Barta's bound for the XXZ model on a 10-site fragment of the honeycomb lattice

For 10 spins 1/2, H = Σ (SᵢˣSⱼˣ + SᵢʸSⱼʸ + 2 SᵢᶻSⱼᶻ) over 10 bonds: 1–2, 1–4, 2–5, 3–4, 4–6, 5–7, 6–7, 6–9, 7–10, 8–9. Bound the lowest energy E with total Sᶻ = 1, and the step from E to the lowest energy with Sᶻ = 2.

Bounds are rounded outwards (lower ones down, upper ones up) unless marked “about”, and the stars' minima are rounded down. Errors and the step's range come from the printed bounds.

Rotating the sublattice {2,4,7,9} by π about z (Marshall) makes every exchange element −1/2, so E ≥ min Hψ/ψ for any ψ > 0 on the 210 configurations with 4 spins down. If a counts antiparallel bonds, ψ = 1 has Hψ/ψ = 5 − 1.5a. As a is at most 10 and averages 10×2×4×6/(10×9) = 16/3, −10 ≤ E ≤ −3.000.

Take ψ = tᵃ with t = 1.6. Exchanging an antiparallel bond's spins adds −½t^(the change in a) to the diagonal energy. The worst configuration at each a:
a | configurations | down spins of the worst | Hψ/ψ
10 | 1 | {2,4,7,9} | −5 − ½(t⁻¹ + 4t⁻² + 3t⁻³ + 2t⁻⁴) ≥ −6.613
9 | 1 | {2,4,7,8} | −4 − ½(t + 6t⁻² + 2t⁻³) ≥ −6.217
8 | 9 | {2,3,7,9} | −3 − ½(t² + 1 + 2t⁻¹ + 3t⁻² + t⁻³) ≥ −6.114
7 | 36 | {2,4,6,7} | −2 − ½(t³ + 2 + 2t⁻¹ + 2t⁻²) ≥ −6.064
6 | 53 | {2,4,6,9} | −1 − ½(t⁴ + t + 2 + t⁻¹ + t⁻²) ≥ −6.585
5 | 45 | {1,4,6,7} | −½(t³ + 2t² + t + 1) ≥ −5.908
4 | 41 | {1,4,6,9} | 1 − ½(t⁴ + 2t² + t) ≥ −5.637
3 | 22 | {3,4,6,9} | 2 − ½(t⁴ + t³ + t) ≥ −4.125
2 | 2 | {1,2,3,4} | 3 − ½(t⁴ + t²) ≥ −1.557
So E ≥ −6.613. Raising t worsens the row a = 6, and lowering it a = 10. Numerically, those values of a hold 3.9% and 60% of the true state's weight.

For comparison, a star of d bonds with Sᶻ = m has its lowest level at −Δ/4 − ½√((d+1)²/4 + (Δ² − 1)m²) if |m| ≤ (d − 1)/2, where Δ = 2 is the zz coupling. Its polarized states, at Δd/4, lie higher. H is the sum of the stars of 2 and 3 bonds around {2,4,7,9}, with the minima −0.5 − ½√(1.5² + 3×0.5²) and −0.5 − ½√(2² + 3×1²), so E ≥ −2×1.367 − 2×1.823 = −6.38.

The eigenvector certifies −6.03705 ≤ E ≤ −6.03704. Barta's and Rayleigh's bounds, each optimized, with parameters counted after symmetry and errors relative to that upper end:
  tᵃ (1 parameter): −6.607 (9.4%) and −5.660 (6.2%)
  a factor per bond and site (12 parameters): −6.121 (1.4%) and −5.959 (1.3%)
  + pairs at distance 2 (20 parameters): −6.093 (0.93%) and −6.019 (0.30%)
  + all pairs (26 parameters, 0.1 s): −6.083 (0.76%) and −6.025 (0.20%)
Rayleigh's best t is about 2.446, and at its unrounded value Barta's bound is about −24.4.

With 3 spins down, such functions give [−4.171, −4.1039]. So by them alone the step lies between −4.171 + 6.025 = 1.854 and −4.1039 + 6.083 = 1.9791. That sector's eigenvector certifies [−4.10699, −4.10698], and the two eigenvectors narrow the difference to [1.93005, 1.93007].